(s + p)⊗t₁ᵤ pseudo-Jahn–Teller model with anharmonicity: fifth level of a sector

A level |s⟩ (σz = −1) and three degenerate levels |i⟩ (σz = +1) are mixed by three degenerate vibrations aᵢ. Their number of quanta, N = Σaᵢ†aᵢ, has no cut-off, and in units of one quantum
H = N + 0.25σz + 0.5N(N − 1) + 0.8Σᵢ(|s⟩⟨i| + |i⟩⟨s|)(aᵢ + aᵢ†).
Enclose the fifth-lowest eigenvalue E among the states that H connects to |s⟩ with no quanta.

Bounds are rounded outwards (lower ones down, upper ones up). Gaps and percentage errors come from the printed numbers.

Rotations and reflections leave one state for each N: (Σaᵢ†²)ʲ on the starting state for N = 2j, and Σaᵢ†|i⟩⟨s| on that for N = 2j+1. Raising an |s⟩ state gives Σaᵢaᵢ† = N + 3 as the squared norm, and lowering it gives N. In this chain d(n) = ⟨n|H|n⟩ and β(n) = ⟨n−1|H|n⟩², counting sites from 0.
d(2j) = 2j − 0.25 + 0.5(2j)(2j−1) = 2j² + j − 0.25, β(2j) = 0.64(2j).
d(2j+1) = (2j+1) + 0.25 + 0.5(2j+1)(2j) = 2j² + 3j + 1.25, β(2j+1) = 0.64(2j+3).
Thus d = −0.25, 1.25, 2.75, 6.25, 9.75, 15.25, 20.75, 28.25, … and β = 0, 1.92, 1.28, 3.2, 2.56, 4.48, 3.84, 5.76, ….

For any weight q > 0, a link can lower the energy by at most qψ(n)² + (β/q)ψ(n−1)², by a completed square. So H ≥ diag R, with R(n) = d(n) − q(n) − β(n+1)/q(n+1) and q(0) = 0. For the tail, q(2j) = 1.6(2j) and q(2j+1) = 0.64(2j+3) give
R(2j) = 2j² + j − 0.25 − 1.6(2j) − 1 = 2j² − 2.2j − 1.25,
R(2j+1) = 2j² + 3j + 1.25 − 0.64(2j+3) − 0.4 = 2j² + 1.72j − 1.07.
Beyond site 7, R(n) ≥ R(8) = 21.95 ≥ x = 9.73, so there the pivots of H − x, eliminated inwards by p(n) = d(n) − x − β(n+1)/p(n+1), are at least q(n). From q(8) = 12.8, rounding down:
p(7): 18.52 − 5.12/12.8 → 18.12
p(6): 11.02 − 5.76/18.12 → 10.702
p(5): 5.52 − 3.84/10.702 → 5.161
p(4): 0.02 − 4.48/5.161 → −0.849
p(3): −3.48 + 2.56/0.849 → −0.465
p(2): −6.98 + 3.2/0.465 → −0.099
p(1): −8.48 + 1.28/0.099 → 4.449
p(0): −9.98 − 1.92/4.449 → −10.412
With four negative pivots, Sylvester's law of inertia allows at most four levels below x, so E ≥ 9.73.

Cutting the chain after site 7 can only raise each level (Ritz). At x = 9.732, rounding up:
p(7): 18.518 → 18.518
p(6): 11.018 − 5.76/18.518 → 10.707
p(5): 5.518 − 3.84/10.707 → 5.16
p(4): 0.018 − 4.48/5.16 → −0.85
p(3): −3.482 + 2.56/0.85 → −0.47
p(2): −6.982 + 3.2/0.47 → −0.173
p(1): −8.482 + 1.28/0.173 → −1.083
p(0): −9.982 + 1.92/1.083 → −8.209
Five are negative, so E < 9.732.

Likewise, with more digits and enough sites to converge, for levels 1 to 6:
level | uncoupled | lower | upper
1 | −0.25 | −1.1806 | −1.1805
2 | 1.25 | 1.1764 | 1.1765
3 | 2.75 | 2.8990 | 2.8991
4 | 6.25 | 6.3323 | 6.3324
5 | 9.75 | 9.7314 | 9.7315
6 | 15.25 | 15.3251 | 15.3252
Levels 2 and 3 stay at least 1.72 apart.

Levels 4 to 6 have the mean spacing D ≈ 4.50. Each row is a separate certificate, whose pivots keep more digits than the worked ones.
last site kept | lower (pivots) | upper (chain cut there) | gap/D | time
4 | 9.63 | 10.44 | 0.18 | 3 ms
5 | 9.726 | 9.771 | 0.010 | 4 ms
6 | 9.7286 | 9.7327 | 9.1e-4 | 3 ms
7 | 9.731457 | 9.731484 | 6.0e-6 | 4 ms
8 | 9.73146999 | 9.73147052 | 1.2e-7 | 4 ms
9 | 9.7314704112 | 9.7314704124 | 2.7e-10 | 4 ms

The uncertified eigenvector's largest weights are 68% on site 4, 19% on site 3 and 11% on site 5, with ⟨N⟩ ≈ 3.90 and ⟨σz⟩ ≈ −0.389. Second-order perturbation theory about site 4 gives 9.75 + 2.56/3.5 − 4.48/5.5 ≈ 9.667, which is too low by 1.4% of D.